The N2–N3 spin correlation in 1,2,3-triazine from energy bounds alone

1,2,3-Triazine, C₃H₃N₃, is the planar ring N–N–N–CH–CH–CH, numbered 1 to 6 in that order. The ring atoms lie on a circle in the yz plane, with z pointing from its centre to N2 and numbers increasing from +z towards +y, and outside bonds are radial. Its bonds, and their symmetric copies, are N1–N2 = 1.32, N3–C4 = 1.33, C4–C5 = 1.39 and C–H = 1.09 Å. Ĥ is the Coulomb Hamiltonian of 6 π electrons (36 more are frozen) in 6 orbitals: π₁² π₂² π₃² of Hartree–Fock (RHF) in cc-pVDZ, and the 3 virtual π combinations closest to the STO-3G space. Its rounded integrals define a finite-basis problem, not the continuum one. Energies are in mEh, with totals counted from E(RHF) = −278.631 Eh. The Fock levels are π₁ −613 (27% on N2), π₂ −435 (30% each on N1 and N3), π₃ −414 (41% on C5), π₄ 152 (38% on N2), π₅ 172 (30% each on C4 and C6) and π₆ 396 (22% on C5). Percentages are uncertified weights of orbitals on atoms and, below, of vectors in excitations i → a of the RHF determinant (only the largest are listed).

ψ is the lowest of 95 ¹A₁ states (in C₂v), and A is the N2–N3 spin correlation, the scalar product of the π spins on the two atoms, averaged over its C₂v images. Operators are projected on these states. Atomic orbitals are the valence STO-3G functions, projected on the active orbitals and Löwdin-orthogonalized. Enclose ⟨A⟩ in ψ from the concavity of the lowest energy of Ĥ + λA, using a sharp floor under the second level and these trial states, found anew at each λ in fixed orbitals: configuration interaction truncated by excitation rank. Bounds are rounded outwards. Widths are taken from the printed bounds; other table entries, intermediate steps and diagnostics use unrounded values.

As exceptions, the worked example's bounds on ⟨A⟩, its δ, each λ* and ratios quoted in the text come from the printed numbers. The Ritz bound U is rounded up, and Temple's L down.

The RHF value is −0.165. A's spectrum lies between A₋ = −0.5 and A₊ = 0.25. With ψ as a trial state, the lowest ¹A₁ level of Ĥ + λ(A + 0.16) obeys E₀(λ) ≤ E₀(0) + λ(⟨A⟩ + 0.16). So ⟨A⟩ is enclosed by a Ritz bound U ≥ E₀(0) and Temple's L = E − σ²/(β − E) ≤ E₀(±λ), where E and σ are a trial state's mean energy and spread. β is the second level (at λ = 0, 30% π₃ → π₄) rounded down, and is proved by an untimed Cholesky factorization after lifting the lowest state. λ is in mEh.

CISD (31 functions) has U = −77.2. At λ = 500, L = −136.84 − 136.74²/(293 + 136.84) ≈ −180.4, so ⟨A⟩ ≥ −0.16 + (−180.4 + 77.2)/500 ≈ −0.37. At λ = −500, L = −54.33 − 66.566²/(151 + 54.33) ≈ −76.0, so ⟨A⟩ ≤ −0.16 + (−77.2 + 76.0)/500 ≈ −0.16.
λ | E | σ | β | L | ⟨A⟩
−2000 | −232.6 | 287 | −115 | −933.9 | ≤ 0.27
−1000 | −74.4 | 113 | 38 | −188.0 | ≤ −0.04
−500 | −54.3 | 66.6 | 151 | −76.0 | ≤ −0.16
−200 | −63.2 | 73.5 | 221 | −82.3 | ≤ −0.13
−100 | −69.4 | 80.3 | 243 | −90.1 | ≤ −0.03
0 | −77.2 | 88.3 | 263 | −100.2 | –
100 | −86.5 | 97.2 | 282 | −112.2 | ≥ −0.51
200 | −97.2 | 107 | 298 | −126.0 | ≥ −0.41
500 | −136.8 | 137 | 293 | −180.4 | ≥ −0.37
1000 | −223.6 | 187 | 231 | −301.0 | ≥ −0.39
2000 | −445.2 | 283 | 46 | −608.1 | ≥ −0.43

Summed over excited states, the uncertified curvature −E₀″(0) is χ = 2×0.0853²/347 (30% π₃ → π₄) + 2×0.0902²/559 (25% π₂ π₃ → π₄ π₅) + 2×0.0711²/578 (32% π₂ π₃ → π₄ π₅) + 2×0.115²/775 (24% π₁ π₃ → π₄²) + … ≈ 0.000173. If the uncertainty δ = U − L(0) = 23.0 and χ stayed constant, ±λ would give a width of 2δ/λ + χλ, which is least, 0.18, at λ* = √(46.0/0.000173) ≈ 520. Of the actual 0.21, rounding aside, about 46% comes from the errors of L, 43% from curvature and the rest from the error of U. Upper bounds E cannot replace L: doing so at λ = ±100 would claim [−0.2527, −0.2379], and miss the true −0.2567.

For each trial space, trying round λ in a range set by λ*, the excitation gap and A's spread, and with the width in units of 0.0922, the distance from RHF's −0.1645 to the uncertified true −0.2567:
trial | dimension | ms each | δ | λ* | best λ tried | lower | upper | width
RHF | 1 | <0.1 | 240 | 1700 | ±500 | A₋ | A₊ | 8.1
CISD | 31 | 0.1 | 23 | 520 | ±500 | −0.37 | −0.16 | 2.3
CISDT | 64 | 0.2 | 19 | 470 | ±500 | −0.36 | −0.17 | 2.1
CISDTQ | 89 | 0.3 | 0.39 | 67 | ±50 | −0.270 | −0.245 | 0.27
CISDTQ5 | 94 | 0.3 | 0.38 | 66 | ±50 | −0.270 | −0.245 | 0.27

From CISD to CISDTQ5, δ shrinks 61-fold and the width 8.4-fold. The RHF value, −0.1645, is first excluded by CISDT, and CISDTQ proves that correlation in this space lowers ⟨A⟩ by 0.080 to 0.106. ⟨A⟩ is negative, as CISD is the first to prove.